Raising a lower bound one three-body moment at a time: 4 electrons in 5 orbitals of formaldehyde beside borane, 2.20 Å apart

Formaldehyde beside borane, stacked in parallel 2.20 Å apart (atoms 1 to 4 are the first one's). Bond lengths in Å: C–O 1.19; B–H7 1.16. We keep 4 electrons in 5 atom-centred combinations of RHF/cc-pVDZ orbitals, and freeze the other 20. They are 1 = sp(B→H7), 2 = s(H7), 3 = p(C), 4 = p(O), 5 = p(B).

Let a_p and b_p remove an up and a down electron from orbital p, and E_pq = a_p†a_q + b_p†b_q. Then H = Σ h_pq E_pq + ½ Σ (pq|rs) (E_pq E_rs − δ_qr E_ps) is defined by these rounded integrals, with h_pq = h_qp and (pq|rs) = (qp|rs) = (rs|pq). Any others are set to zero. That can drop small repulsion integrals, apart from their mean field, which we add to h. With that and the rounding, this H is only a model of the active space. Energies are in millihartree.
h11 = −1215, h22 = −1279, h33 = −1243, h44 = −1484, h55 = −1142, h12 = −418, h13 = −66, h14 = 2, h15 = 64, h23 = −18, h24 = 3, h25 = 10, h34 = −173, h35 = 99, h45 = 55
(11|11) = 635, (11|22) = 466, (11|33) = 243, (11|44) = 223, (11|55) = 502, (22|22) = 834, (22|33) = 227, (22|44) = 185, (22|55) = 347, (33|33) = 652, (33|44) = 384, (33|55) = 249, (44|44) = 830, (44|55) = 248, (55|55) = 511
(12|12) = 13, (13|13) = 2, (15|15) = 59, (25|25) = 4, (34|34) = 6, (35|35) = 3, (45|45) = 3
(11|12) = 14, (11|14) = 3, (11|15) = −10, (11|25) = −2, (11|34) = 2, (11|35) = −2, (11|45) = 4, (22|12) = 19, (22|13) = 4, (22|15) = −5, (22|24) = 3, (22|25) = −4, (22|35) = −5, (22|45) = 3, (33|12) = 4, (33|13) = −8, (33|15) = −35, (33|23) = −3, (33|24) = −2, (33|25) = −5, (33|34) = −4, (33|35) = 3, (33|45) = −5, (44|12) = −3, (44|13) = −2, (44|14) = −2, (44|15) = −23, (44|23) = −3, (44|25) = −3, (44|34) = −10, (44|35) = −7, (44|45) = 6, (55|12) = −6, (55|13) = 4, (55|14) = 3, (55|15) = −8, (55|34) = 3
(13|15) = −2, (13|35) = −2, (14|15) = 2, (15|35) = 6, (15|45) = 4

E₀ is the lowest energy of this finite-basis H for N↑ = 2 up and N↓ = 2 down electrons. Write u_p = a_p†a_p and d_p = b_p†b_p for the occupations. ⟨H⟩ is linear in the moments, the expectation values of normal-ordered products, which make up the reduced density matrices (RDMs). As H is real, we can take the state to be real, so that a product and its adjoint have the same moment. We also average every state over exchanging up and down, so that ⟨d1⟩ = ⟨u1⟩ and so on. Minimizing ⟨H⟩ over all values of the moments that meet a chosen set of necessary conditions is a semidefinite program, and gives a lower bound (the variational 2-RDM method, or bootstrap).

The N-representability conditions that we impose are:
- Sum rules: ⟨(N↑ − 2)X⟩ = ⟨(N↓ − 2)X⟩ = 0, where X is 1, a_p†a_q or b_p†b_q.
- Products of occupations have the moments of some probability distribution over determinants. Any other moment has the box bounds ±0.5.
- The square O†O has ⟨O†O⟩ ≥ 0 for every real combination O of the operators in a chosen basis, so that their moment matrix ⟨A†B⟩ is positive semidefinite. It has a block for each way of changing N↑ and N↓, up to exchanging them: a†a (with b†b and 1), a†b, aa, ba, a†a†, a†b†, a and a†. Complete blocks give the P (pair), Q (hole pair) and G (particle–hole) conditions.

This H is small enough to diagonalize, so we do that first. To make a trial state, we take the main kets of the exact lowest state, and optimize and round their amplitudes. This trial state, which we don't normalize, gives an upper bound. In its kets, pq creates the singlet pair a_p†b_q† + a_q†b_p†, and pp creates a_p†b_p†.
ψ = 50|12 34⟩ + 49|12 44⟩ + 43|22 34⟩ + 43|22 44⟩ + 42|11 34⟩ + 41|11 44⟩ + 22|12 33⟩ + 18|11 33⟩ + 18|22 33⟩ − 16|12 45⟩ − 15|22 45⟩ − 13|11 45⟩ − 9|12 35⟩ − 8|22 35⟩ + 8|23 44⟩ − 7|11 35⟩ + 7|13 44⟩ − 7|14 33⟩ − 7|24 33⟩ − 4|23 45⟩ − 3|13 45⟩ − 2|11 24⟩ + 2|12 55⟩ + 2|14 22⟩ + 2|22 55⟩ − 2|34 55⟩ − 2|44 55⟩ + |25 33⟩
Its energy is U ≈ −4453.124, and its correlation energy, counted from the determinant of its most occupied natural orbitals, is 41. The orbitals hold 0.97, 1.01, 0.72, 1.21 and 0.08 electrons, each rounded separately. By the gap we mean U minus the lower bound, and by a gain or loss a rise or fall of the lower bound.

Let T be a product that moves one or two electrons, and let Π project on a pattern of occupations of some spin orbitals that T leaves alone, its spectators. The Cauchy–Schwarz inequality gives |⟨ΠT⟩| ≤ √(⟨ΠT†T⟩⟨ΠTT†⟩), which is the condition from a 2×2 moment matrix. For T = a1†a2, say, T†T = u2(1 − u1) and TT† = u1(1 − u2). So the right side has the probabilities of the determinants that ΠT acts on and leads to, and our distribution gives both. With one spectator for a T that moves two electrons, or two for a T that moves one, the left sides for all the patterns share a single new three-body moment z: the average of T times the spectators' occupations. Each confines z to an interval, and if the intervals don't meet, the minimizer is ruled out.

We start with these operators in the basis:
Complete blocks: aa, ba, a†a†, a†b†
The bound is then −4465.23.

At each step we add one three-body moment with its inequalities. A candidate's conflict is the highest lower end of its intervals minus the lowest upper end, which is never positive in a true state. We work it out for every new moment whose patterns can all occur. Where it is positive, we shortlist the moments with the largest conflicts, the best by a cheap score that uses ψ, and a few at random. We try each candidate by solving again, and keep the best. Those that we show or work through are picked afterwards: the winner, and a random sample of the others. Choices are made before rounding, and ties or very near ties are broken arbitrarily. Gains, losses and computed bounds follow from the rounded gaps, so a very small gain or loss shows as zero. Moments, matrix entries, weights and other diagnostics are each rounded from unrounded values, so they can disagree in the last digits, or show as zero when small. Numbers are computed in floating point unless they are called proved. Proved bounds are rounded outwards, and the windows between them come from the printed numbers, as do percentages. By the minimizer we mean the optimal moments, taken near their analytic centre if they aren't unique.

Step 1. The gap is 12.11. We try 19 candidates, and show 10.
The off-diagonal moments that lower the minimizer's energy most, relative to ψ, are ⟨a1†a3⟩ = 0.072 (0.057 in ψ; coefficient −264 in ⟨H⟩, counting every term with this moment), ⟨a3†a5⟩ = −0.126 (−0.118 in ψ; coefficient 396 in ⟨H⟩), ⟨a4†a5⟩ = −0.164 (−0.149 in ψ; coefficient 220 in ⟨H⟩) and ⟨u3a1†a5⟩ = 0.034 (0.012 in ψ; coefficient −132 in ⟨H⟩).
The minimizer's likeliest determinants, leaving out mirror images, have these probabilities (and in ψ): u1u3d2d4 0.11 (0.083), u2u4d2d4 0.10 (0.061), u1u4d2d3 0.10 (0.083), u1u4d2d4 0.068 (0.080), u1u3d1d4 0.052 (0.059), u1u4d1d4 0.040 (0.056), u2u3d2d4 0.025 (0.061).
(a) Take T = a1†a2 and z = ⟨u5d2T⟩. The minimizer has ⟨T⟩ = 0.4818 (0.489 in ψ; coefficient −1672 in ⟨H⟩), ⟨u5T⟩ = 0.0216 (0.0199 in ψ; coefficient −24 in ⟨H⟩) and ⟨d2T⟩ = 0.2413 (0.247 in ψ; coefficient 76 in ⟨H⟩).
For u5 = 1 and d2 = 1, |z| ≤ √(0.0141 × 0.01179) = 0.0129.
For u5 = 1 and d2 = 0, |⟨u5T⟩ − z| ≤ √(0.0114 × 0.00689) = 0.0089, so 0.0127 ≤ z ≤ 0.0305.
For u5 = 0 and d2 = 1, |⟨d2T⟩ − z| ≤ √(0.1773 × 0.2916) = 0.2274, so 0.0139 ≤ z ≤ 0.4687.
For u5 = 0 and d2 = 0, |⟨T⟩ − ⟨u5T⟩ − ⟨d2T⟩ + z| ≤ √(0.2964 × 0.1705) = 0.2248, so −0.4437 ≤ z ≤ 0.0059.
The conflict is 0.0080, and adding z gains 2.86.
(b) Take T = a1†a2 and z = ⟨d1d4T⟩. The minimizer has ⟨T⟩ = 0.4818 (0.489 in ψ; coefficient −1672 in ⟨H⟩), ⟨d1T⟩ = 0.2321 (0.238 in ψ; coefficient 56 in ⟨H⟩) and ⟨d4T⟩ = 0.2958 (0.2967 in ψ; coefficient −12 in ⟨H⟩).
For d1 = 1 and d4 = 1, |z| ≤ √(0.1721 × 0.09539) = 0.1281.
For d1 = 1 and d4 = 0, |⟨d1T⟩ − z| ≤ √(0.1312 × 0.08161) = 0.1035, so 0.1286 ≤ z ≤ 0.3356.
For d1 = 0 and d4 = 1, |⟨d4T⟩ − z| ≤ √(0.1410 × 0.1849) = 0.1615, so 0.1343 ≤ z ≤ 0.4573.
For d1 = 0 and d4 = 0, |⟨T⟩ − ⟨d1T⟩ − ⟨d4T⟩ + z| ≤ √(0.05490 × 0.1189) = 0.0808, so −0.0347 ≤ z ≤ 0.1269.
The conflict is 0.0074, and adding z gains 3.19.
Other candidates:
T | spectators | conflict | gain
a1†a2 | u3, d1 | 0.011 | 3.01
a1†a2 | d2, d3 | 0.012 | 4.30
a1†a2 | d2, d5 | 0.0087 | 3.22
a2†a3 | u1, d1 | 0.024 | 0.71
a2†a3 | u4, d5 | 0.041 | 0.79
a2†a4 | u3, d5 | 0.028 | 0.47
a2†a5 | u4, d4 | 0.00086 | 0.00
a1†b2†b1a3 | u2 | 0.023 | 0.69
We keep T = a1†a2 with spectators d2 and d3.

Step 2. The gap is 7.81. We try 19 candidates, and show 10.
(a) Take T = a2†a3 and z = ⟨u4d5T⟩. The minimizer has ⟨T⟩ = 0.058 (0.046 in ψ; coefficient −72 in ⟨H⟩), ⟨u4T⟩ = 0.053 (0.048 in ψ; coefficient −12 in ⟨H⟩) and ⟨d5T⟩ = 0.015 (0.004 in ψ; coefficient 0 in ⟨H⟩).
For u4 = 1 and d5 = 1, |z| ≤ √(0.0089 × 0.028) = 0.016.
For u4 = 1 and d5 = 0, |⟨u4T⟩ − z| ≤ √(0.000070 × 0.29) = 0.005, so 0.048 ≤ z ≤ 0.058.
For u4 = 0 and d5 = 1, |⟨d5T⟩ − z| ≤ √(0.0069 × 0.00021) = 0.001, so 0.014 ≤ z ≤ 0.016.
For u4 = 0 and d5 = 0, |⟨T⟩ − ⟨u4T⟩ − ⟨d5T⟩ + z| ≤ √(0.191 × 0.0261) = 0.071, so −0.061 ≤ z ≤ 0.081.
The conflict is 0.032, and adding z gains 0.62.
(b) Take T = a3†a5 and z = ⟨d1d5T⟩. The minimizer has ⟨T⟩ = −0.1276 (−0.118 in ψ; coefficient 396 in ⟨H⟩), ⟨d1T⟩ = −0.0446 (−0.056 in ψ; coefficient −8 in ⟨H⟩) and ⟨d5T⟩ = −0.0013 (−0.0017 in ψ; coefficient 0 in ⟨H⟩).
For d1 = 1 and d5 = 1, |z| ≤ √(0.000065 × 0.0055) = 0.0006.
For d1 = 1 and d5 = 0, |⟨d1T⟩ − z| ≤ √(0.00827 × 0.1685) = 0.0373, so −0.0819 ≤ z ≤ −0.0073.
For d1 = 0 and d5 = 1, |⟨d5T⟩ − z| ≤ √(0.00083 × 0.0136) = 0.0034, so −0.0047 ≤ z ≤ 0.0021.
For d1 = 0 and d5 = 0, |⟨T⟩ − ⟨d1T⟩ − ⟨d5T⟩ + z| ≤ √(0.03815 × 0.1656) = 0.0795, so 0.0022 ≤ z ≤ 0.1612.
The conflict is 0.0095, and adding z gains 0.30.
Other candidates:
T | spectators | conflict | gain
a1†a3 | u4, d5 | 0.038 | 0.98
a2†a3 | u5, d4 | 0.00093 | 0.00
a2†a4 | u3, d4 | 0.019 | 0.12
a3†a5 | d1, d2 | 0.011 | 1.26
a3†a5 | d1, d3 | 0.0088 | 0.29
a3†a5 | d1, d4 | 0.011 | 0.20
a3†a5 | d3, d4 | 0.015 | 1.10
a4†a5 | d3, d4 | 0.011 | 0.52
We keep T = a3†a5 with spectators d1 and d2.

Step 3. The gap is 6.55. We try 20 candidates, and show 8.
Off the diagonal, the energy is lowered most by ⟨a3†a5⟩ = −0.126 (−0.118 in ψ; coefficient 396 in ⟨H⟩), ⟨a4†a5⟩ = −0.162 (−0.149 in ψ; coefficient 220 in ⟨H⟩), ⟨u3a1†a5⟩ = 0.028 (0.012 in ψ; coefficient −132 in ⟨H⟩) and ⟨a1†a3⟩ = 0.063 (0.057 in ψ; coefficient −264 in ⟨H⟩).
(a) Take T = a1†a2 and z = ⟨u3d1T⟩. The minimizer has ⟨T⟩ = 0.4845 (0.489 in ψ; coefficient −1672 in ⟨H⟩), ⟨d1T⟩ = 0.2344 (0.2376 in ψ; coefficient 56 in ⟨H⟩) and ⟨u3T⟩ = 0.1703 (0.1736 in ψ; coefficient 16 in ⟨H⟩).
For u3 = 1 and d1 = 1, |z| ≤ √(0.08313 × 0.0856) = 0.0844.
For u3 = 1 and d1 = 0, |⟨u3T⟩ − z| ≤ √(0.05714 × 0.1213) = 0.0833, so 0.0870 ≤ z ≤ 0.2536.
For u3 = 0 and d1 = 1, |⟨d1T⟩ − z| ≤ √(0.2011 × 0.1075) = 0.1470, so 0.0874 ≤ z ≤ 0.3814.
For u3 = 0 and d1 = 0, |⟨T⟩ − ⟨d1T⟩ − ⟨u3T⟩ + z| ≤ √(0.1598 × 0.1686) = 0.1641, so −0.2439 ≤ z ≤ 0.0843.
The conflict is 0.0031, and adding z gains 0.55.
(b) Take T = a1†a2 and z = ⟨d2d4T⟩. The minimizer has ⟨T⟩ = 0.4845 (0.489 in ψ; coefficient −1672 in ⟨H⟩), ⟨d2T⟩ = 0.2437 (0.2470 in ψ; coefficient 76 in ⟨H⟩) and ⟨d4T⟩ = 0.2972 (0.2967 in ψ; coefficient −12 in ⟨H⟩).
For d2 = 1 and d4 = 1, |z| ≤ √(0.1351 × 0.1951) = 0.1624.
For d2 = 1 and d4 = 0, |⟨d2T⟩ − z| ≤ √(0.07379 × 0.0894) = 0.0812, so 0.1625 ≤ z ≤ 0.3249.
For d2 = 0 and d4 = 1, |⟨d4T⟩ − z| ≤ √(0.1612 × 0.1074) = 0.1316, so 0.1656 ≤ z ≤ 0.4288.
For d2 = 0 and d4 = 0, |⟨T⟩ − ⟨d2T⟩ − ⟨d4T⟩ + z| ≤ √(0.1310 × 0.09106) = 0.1092, so −0.0528 ≤ z ≤ 0.1656.
The conflict is 0.0032, and adding z gains 0.05.
Other candidates:
T | spectators | conflict | gain
a1†a2 | u3, d2 | 0.0042 | 0.72
a1†a2 | u4, d1 | 0.0041 | 0.32
a1†a2 | u4, d2 | 0.0044 | 0.48
a1†a2 | d1, d5 | 0.0029 | 0.27
a1†a2 | d2, d5 | 0.0035 | 0.38
a1†b4†b3a2 | u4 | 0.012 | 0.00
We keep T = a1†a2 with spectators u3 and d2.

Step 4. The gap is 5.83. We try 18 candidates, and show 7.
The minimizer's likeliest determinants, leaving out mirror images, have these probabilities (and in ψ): u1u4d2d3 0.090 (0.083), u1u3d2d4 0.090 (0.083), u1u4d2d4 0.078 (0.080), u1u4d1d4 0.061 (0.056), u2u4d2d4 0.058 (0.061), u1u3d1d4 0.053 (0.059), u2u3d2d4 0.049 (0.061).
(a) Take T = a1†b5†b2a4 and z = ⟨u3T⟩. The minimizer has ⟨T⟩ = 0.0145 (0.000 in ψ; coefficient 0 in ⟨H⟩).
For u3 = 1, |z| ≤ √(0 × 0.0031) = 0.0000.
For u3 = 0, |⟨T⟩ − z| ≤ √(0.11 × 0) = 0.0000, so 0.0145 ≤ z ≤ 0.0145.
The conflict is 0.0145, and adding z gains 0.00.
(b) Take T = a1†b5†b3a4 and z = ⟨u3T⟩. The minimizer has ⟨T⟩ = 0.00515 (0.0037 in ψ; coefficient 0 in ⟨H⟩).
For u3 = 1, |z| ≤ √(0.003872 × 0.00450) = 0.00417.
For u3 = 0, |⟨T⟩ − z| ≤ √(0.140 × 0.00000275) = 0.00062, so 0.00453 ≤ z ≤ 0.00577.
The conflict is 0.00036, and adding z gains 0.00.
Other candidates:
T | spectators | conflict | gain
a1†a2 | d2, d4 | 0.0033 | 0.06
a1†a2 | d2, d5 | 0.0035 | 0.36
a1†a3 | u2, d3 | 0.0089 | 0.04
a2†b2†b5a5 | u1 | 0.020 | 0.01
a2†b2†b5a5 | u3 | 0.020 | 0.00
We keep T = a1†a2 with spectators d2 and d5.

Step 5. The gap is 5.47. We try 17 candidates, and show 10.
Off the diagonal, the energy is lowered most by ⟨a3†a5⟩ = −0.125 (−0.118 in ψ; coefficient 396 in ⟨H⟩), ⟨a1†a3⟩ = 0.067 (0.057 in ψ; coefficient −264 in ⟨H⟩), ⟨a4†a5⟩ = −0.159 (−0.149 in ψ; coefficient 220 in ⟨H⟩) and ⟨u3a1†a5⟩ = 0.025 (0.012 in ψ; coefficient −132 in ⟨H⟩).
(a) Take T = a1†a3 and z = ⟨u2d4T⟩. The minimizer has ⟨T⟩ = 0.0672 (0.057 in ψ; coefficient −264 in ⟨H⟩), ⟨u2T⟩ = 0.0096 (0.0062 in ψ; coefficient 16 in ⟨H⟩) and ⟨d4T⟩ = 0.0320 (0.03216 in ψ; coefficient −8 in ⟨H⟩).
For u2 = 1 and d4 = 1, |z| ≤ √(0.14 × 0) = 0.0000.
For u2 = 1 and d4 = 0, |⟨u2T⟩ − z| ≤ √(0.0302 × 0.00054) = 0.0040, so 0.0056 ≤ z ≤ 0.0136.
For u2 = 0 and d4 = 1, |⟨d4T⟩ − z| ≤ √(0.00312 × 0.1410) = 0.0210, so 0.0110 ≤ z ≤ 0.0530.
For u2 = 0 and d4 = 0, |⟨T⟩ − ⟨u2T⟩ − ⟨d4T⟩ + z| ≤ √(0.00916 × 0.1627) = 0.0386, so −0.0642 ≤ z ≤ 0.0130.
The conflict is 0.0110, and adding z gains 0.03.
(b) Take T = a3†a4 and z = ⟨u2d3T⟩. The minimizer has ⟨T⟩ = 0.4207 (0.426 in ψ; coefficient −692 in ⟨H⟩), ⟨u2T⟩ = 0.2187 (0.2158 in ψ; coefficient 0 in ⟨H⟩) and ⟨d3T⟩ = 0.1234 (0.128 in ψ; coefficient −16 in ⟨H⟩).
For u2 = 1 and d3 = 1, |z| ≤ √(0.1372 × 0.02482) = 0.0584.
For u2 = 1 and d3 = 0, |⟨u2T⟩ − z| ≤ √(0.1667 × 0.1437) = 0.1548, so 0.0639 ≤ z ≤ 0.3735.
For u2 = 0 and d3 = 1, |⟨d3T⟩ − z| ≤ √(0.1498 × 0.03076) = 0.0679, so 0.0555 ≤ z ≤ 0.1913.
For u2 = 0 and d3 = 0, |⟨T⟩ − ⟨u2T⟩ − ⟨d3T⟩ + z| ≤ √(0.1410 × 0.1521) = 0.1464, so −0.2250 ≤ z ≤ 0.0678.
The conflict is 0.0055, and adding z gains 0.00.
Other candidates:
T | spectators | conflict | gain
a1†a3 | u2, d5 | 0.011 | 0.06
a1†a3 | u4, d5 | 0.011 | 0.33
a3†a5 | u4, d3 | 0.00023 | 0.00
a3†a5 | d3, d4 | 0.0047 | 0.21
a1†a3†a4a2 | d4 | 0.0028 | 0.00
a1†b2†b5a5 | u4 | 0.013 | 0.02
a2†b2†b5a5 | u1 | 0.015 | 0.02
a3†b4†b5a4 | u1 | 0.0044 | 0.08
We keep T = a1†a3 with spectators u4 and d5.

Step 6. The gap is 5.14. We try 18 candidates, and show 7.
(a) Take T = a1†a3 and z = ⟨u2d3T⟩. The minimizer has ⟨T⟩ = 0.0654 (0.057 in ψ; coefficient −264 in ⟨H⟩), ⟨u2T⟩ = 0.0096 (0.0062 in ψ; coefficient 16 in ⟨H⟩) and ⟨d3T⟩ = 0.0256 (0.022 in ψ; coefficient −32 in ⟨H⟩).
For u2 = 1 and d3 = 1, |z| ≤ √(0.0250 × 0.00055) = 0.0037.
For u2 = 1 and d3 = 0, |⟨u2T⟩ − z| ≤ √(0.14 × 0.0000013) = 0.0004, so 0.0092 ≤ z ≤ 0.0100.
For u2 = 0 and d3 = 1, |⟨d3T⟩ − z| ≤ √(0.00531 × 0.1540) = 0.0286, so −0.0030 ≤ z ≤ 0.0542.
For u2 = 0 and d3 = 0, |⟨T⟩ − ⟨u2T⟩ − ⟨d3T⟩ + z| ≤ √(0.00649 × 0.1500) = 0.0312, so −0.0614 ≤ z ≤ 0.0010.
The conflict is 0.0082, and adding z gains 0.07.
(b) Take T = a1†b5†b3a5 and z = ⟨u4T⟩. The minimizer has ⟨T⟩ = −0.0032 (−0.0003 in ψ; coefficient 24 in ⟨H⟩).
For u4 = 1, |z| ≤ √(0 × 0.017) = 0.0000.
For u4 = 0, |⟨T⟩ − z| ≤ √(0.0083 × 0.0000013) = 0.0001, so −0.0033 ≤ z ≤ −0.0031.
The conflict is 0.0031, and adding z gains 0.00.
Other candidates:
T | spectators | conflict | gain
a1†a2 | u4, d5 | 0.0053 | 0.03
a1†a5 | u4, d5 | 0.017 | 0.04
a2†a5 | u4, d5 | 0.013 | 0.02
a3†a4 | u2, d4 | 0.0046 | 0.01
a3†b4†b3a5 | d1 | 0.017 | 0.01
We keep T = a1†a3 with spectators u2 and d3.

Step 7. The gap is 5.07. We try 17 candidates, and show 7.
Off the diagonal, the energy is lowered most by ⟨a3†a5⟩ = −0.124 (−0.118 in ψ; coefficient 396 in ⟨H⟩), ⟨a1†a3⟩ = 0.065 (0.057 in ψ; coefficient −264 in ⟨H⟩), ⟨a4†a5⟩ = −0.157 (−0.149 in ψ; coefficient 220 in ⟨H⟩) and ⟨a1†b1†b5a5⟩ = −0.023 (−0.008 in ψ; coefficient 118 in ⟨H⟩).
The minimizer's likeliest determinants, leaving out mirror images, have these probabilities (and in ψ): u1u3d2d4 0.093 (0.083), u2u4d2d4 0.091 (0.061), u1u4d2d3 0.088 (0.083), u1u4d2d4 0.072 (0.080), u1u3d1d4 0.068 (0.059), u1u4d1d4 0.041 (0.056), u2u3d2d4 0.033 (0.061).
(a) Take T = a1†a2 and z = ⟨u3d5T⟩. The minimizer has ⟨T⟩ = 0.4859 (0.4887 in ψ; coefficient −1672 in ⟨H⟩), ⟨u3T⟩ = 0.1718 (0.1736 in ψ; coefficient 16 in ⟨H⟩) and ⟨d5T⟩ = 0.0210 (0.0199 in ψ; coefficient −24 in ⟨H⟩).
For u3 = 1 and d5 = 1, |z| ≤ √(0.012 × 0) = 0.0000.
For u3 = 1 and d5 = 0, |⟨u3T⟩ − z| ≤ √(0.1572 × 0.1797) = 0.1681, so 0.0037 ≤ z ≤ 0.3399.
For u3 = 0 and d5 = 1, |⟨d5T⟩ − z| ≤ √(0.01421 × 0.0180) = 0.0160, so 0.0050 ≤ z ≤ 0.0370.
For u3 = 0 and d5 = 0, |⟨T⟩ − ⟨u3T⟩ − ⟨d5T⟩ + z| ≤ √(0.3194 × 0.2866) = 0.3026, so −0.5957 ≤ z ≤ 0.0095.
The conflict is 0.0050, and adding z gains 0.02.
(b) Take T = a3†a5 and z = ⟨u1d1T⟩. The minimizer has ⟨T⟩ = −0.12399 (−0.118 in ψ; coefficient 396 in ⟨H⟩), ⟨u1T⟩ = −0.05181 (−0.057 in ψ; coefficient 0 in ⟨H⟩) and ⟨d1T⟩ = −0.05564 (−0.0561 in ψ; coefficient −8 in ⟨H⟩).
For u1 = 1 and d1 = 1, |z| ≤ √(0.004052 × 0.07730) = 0.01770.
For u1 = 1 and d1 = 0, |⟨u1T⟩ − z| ≤ √(0.01096 × 0.1024) = 0.03350, so −0.08531 ≤ z ≤ −0.01831.
For u1 = 0 and d1 = 1, |⟨d1T⟩ − z| ≤ √(0.01302 × 0.1041) = 0.03682, so −0.09246 ≤ z ≤ −0.01882.
For u1 = 0 and d1 = 0, |⟨T⟩ − ⟨u1T⟩ − ⟨d1T⟩ + z| ≤ √(0.01653 × 0.07310) = 0.03476, so −0.01822 ≤ z ≤ 0.05130.
The conflict is 0.00112, and adding z gains 0.12.
Other candidates:
T | spectators | conflict | gain
a1†a2 | u4, d5 | 0.0053 | 0.03
a1†a5 | u3, d2 | 0.00027 | 0.00
a2†a3 | u1, d5 | 0.0015 | 0.00
a3†a4 | u1, d4 | 0.014 | 0.00
a3†a4 | d2, d3 | 0.0081 | 0.00
We keep T = a3†a5 with spectators u1 and d1.

Step 8. The gap is 4.95. We try 16 candidates, and show 9.
(a) Take T = a3†a4 and z = ⟨d2d3T⟩. The minimizer has ⟨T⟩ = 0.4235 (0.4257 in ψ; coefficient −692 in ⟨H⟩), ⟨d2T⟩ = 0.2166 (0.2139 in ψ; coefficient 0 in ⟨H⟩) and ⟨d3T⟩ = 0.1249 (0.1275 in ψ; coefficient −16 in ⟨H⟩).
For d2 = 1 and d3 = 1, |z| ≤ √(0.1199 × 0.03810) = 0.0676.
For d2 = 1 and d3 = 0, |⟨d2T⟩ − z| ≤ √(0.1852 × 0.1313) = 0.1559, so 0.0607 ≤ z ≤ 0.3725.
For d2 = 0 and d3 = 1, |⟨d3T⟩ − z| ≤ √(0.1694 × 0.01717) = 0.0539, so 0.0710 ≤ z ≤ 0.1788.
For d2 = 0 and d3 = 0, |⟨T⟩ − ⟨d2T⟩ − ⟨d3T⟩ + z| ≤ √(0.1218 × 0.1658) = 0.1421, so −0.2241 ≤ z ≤ 0.0601.
The conflict is 0.0109, and adding z gains 0.01.
(b) Take T = a3†a4 and z = ⟨d2d4T⟩. The minimizer has ⟨T⟩ = 0.4235 (0.4257 in ψ; coefficient −692 in ⟨H⟩), ⟨d2T⟩ = 0.2166 (0.2139 in ψ; coefficient 0 in ⟨H⟩) and ⟨d4T⟩ = 0.2832 (0.2850 in ψ; coefficient −40 in ⟨H⟩).
For d2 = 1 and d4 = 1, |z| ≤ √(0.1657 × 0.1254) = 0.1441.
For d2 = 1 and d4 = 0, |⟨d2T⟩ − z| ≤ √(0.1394 × 0.04399) = 0.0783, so 0.1383 ≤ z ≤ 0.2949.
For d2 = 0 and d4 = 1, |⟨d4T⟩ − z| ≤ √(0.1141 × 0.1640) = 0.1368, so 0.1464 ≤ z ≤ 0.4200.
For d2 = 0 and d4 = 0, |⟨T⟩ − ⟨d2T⟩ − ⟨d4T⟩ + z| ≤ √(0.1770 × 0.01898) = 0.0580, so 0.0183 ≤ z ≤ 0.1343.
The conflict is 0.0121, and adding z gains 0.00.
Other candidates:
T | spectators | conflict | gain
a1†a2 | u4, d5 | 0.0055 | 0.04
a3†a4 | u1, d3 | 0.0076 | 0.00
a3†a4 | u2, d4 | 0.013 | 0.03
a4†a5 | d1, d3 | 0.022 | 0.05
a4†a5 | d2, d4 | 0.017 | 0.03
a3†b3†b5a5 | u1 | 0.0031 | 0.00
a1†b5†b4a2 | u4 | 0.016 | 0.03
We keep T = a4†a5 with spectators d1 and d3.

Step 9. The gap is 4.90. We try 14 candidates, and show 7.
Off the diagonal, the energy is lowered most by ⟨a3†a5⟩ = −0.124 (−0.118 in ψ; coefficient 396 in ⟨H⟩), ⟨a1†a3⟩ = 0.065 (0.057 in ψ; coefficient −264 in ⟨H⟩), ⟨a4†a5⟩ = −0.157 (−0.149 in ψ; coefficient 220 in ⟨H⟩) and ⟨a1†b1†b5a5⟩ = −0.023 (−0.008 in ψ; coefficient 118 in ⟨H⟩).
(a) Take T = a3†a4 and z = ⟨u5d4T⟩. The minimizer has ⟨T⟩ = 0.4236 (0.4257 in ψ; coefficient −692 in ⟨H⟩), ⟨u5T⟩ = −0.0017 (0.0001 in ψ; coefficient 12 in ⟨H⟩) and ⟨d4T⟩ = 0.2833 (0.2850 in ψ; coefficient −40 in ⟨H⟩).
For u5 = 1 and d4 = 1, |z| ≤ √(0.0014 × 0.00100) = 0.0012.
For u5 = 1 and d4 = 0, |⟨u5T⟩ − z| ≤ √(0.00023 × 0.0022) = 0.0007, so −0.0024 ≤ z ≤ −0.0010.
For u5 = 0 and d4 = 1, |⟨d4T⟩ − z| ≤ √(0.2782 × 0.2882) = 0.2832, so 0.0001 ≤ z ≤ 0.5665.
For u5 = 0 and d4 = 0, |⟨T⟩ − ⟨u5T⟩ − ⟨d4T⟩ + z| ≤ √(0.3164 × 0.06081) = 0.1387, so −0.2807 ≤ z ≤ −0.0033.
The conflict is 0.0034, and adding z gains 0.15.
(b) Take T = a3†a4 and z = ⟨d2d4T⟩. The minimizer has ⟨T⟩ = 0.4236 (0.4257 in ψ; coefficient −692 in ⟨H⟩), ⟨d2T⟩ = 0.2164 (0.2139 in ψ; coefficient 0 in ⟨H⟩) and ⟨d4T⟩ = 0.2833 (0.2850 in ψ; coefficient −40 in ⟨H⟩).
For d2 = 1 and d4 = 1, |z| ≤ √(0.1418 × 0.1463) = 0.1440.
For d2 = 1 and d4 = 0, |⟨d2T⟩ − z| ≤ √(0.1633 × 0.02306) = 0.0614, so 0.1550 ≤ z ≤ 0.2778.
For d2 = 0 and d4 = 1, |⟨d4T⟩ − z| ≤ √(0.1379 × 0.1428) = 0.1403, so 0.1430 ≤ z ≤ 0.4236.
For d2 = 0 and d4 = 0, |⟨T⟩ − ⟨d2T⟩ − ⟨d4T⟩ + z| ≤ √(0.1534 × 0.03999) = 0.0783, so −0.0022 ≤ z ≤ 0.1544.
The conflict is 0.0110, and adding z gains 0.00.
Other candidates:
T | spectators | conflict | gain
a3†a4 | u1, d3 | 0.010 | 0.01
a3†a4 | d1, d3 | 0.0050 | 0.00
a3†a4 | d2, d3 | 0.010 | 0.01
a2†b3†b4a4 | u1 | 0.0028 | 0.00
a1†b4†b3a2 | u3 | 0.010 | 0.02
We keep T = a3†a4 with spectators u5 and d4.

With 9 three-body moments, the bound is −4457.87 and the gap is 4.75. We stop here to keep the program small. This is what each of the earlier moments is now worth:
T | spectators | gain when added | loss if removed now
a1†a2 | d2, d3 | 4.30 | 0.82
a3†a5 | d1, d2 | 1.26 | 0.36
a1†a2 | u3, d2 | 0.72 | 0.53
a1†a2 | d2, d5 | 0.36 | 0.22
a1†a3 | u4, d5 | 0.33 | 0.54
a1†a3 | u2, d3 | 0.07 | 0.10
a3†a5 | u1, d1 | 0.12 | 0.06
a4†a5 | d1, d3 | 0.05 | 0.10
For comparison, complete P, Q and G conditions with our distribution over determinants but none of these inequalities would leave a gap of 2.094. Adding the T1 and T2 conditions as well, ⟨O†O + OO†⟩ ≥ 0 for every cubic O, would leave 1.308.

The sum-of-squares certificate for the conditions that we chose, rounded to rational numbers and verified in exact arithmetic, proves E₀ ≥ −4457.88.

With the trial state, we have proved −4457.88 ≤ E₀ ≤ −4453.12, a window of 4.76, or 12% of ψ's correlation energy. Our earlier diagonalization gave E₀ ≈ −4454.43, so the lower bound is off by 3.45 and the upper by 1.31.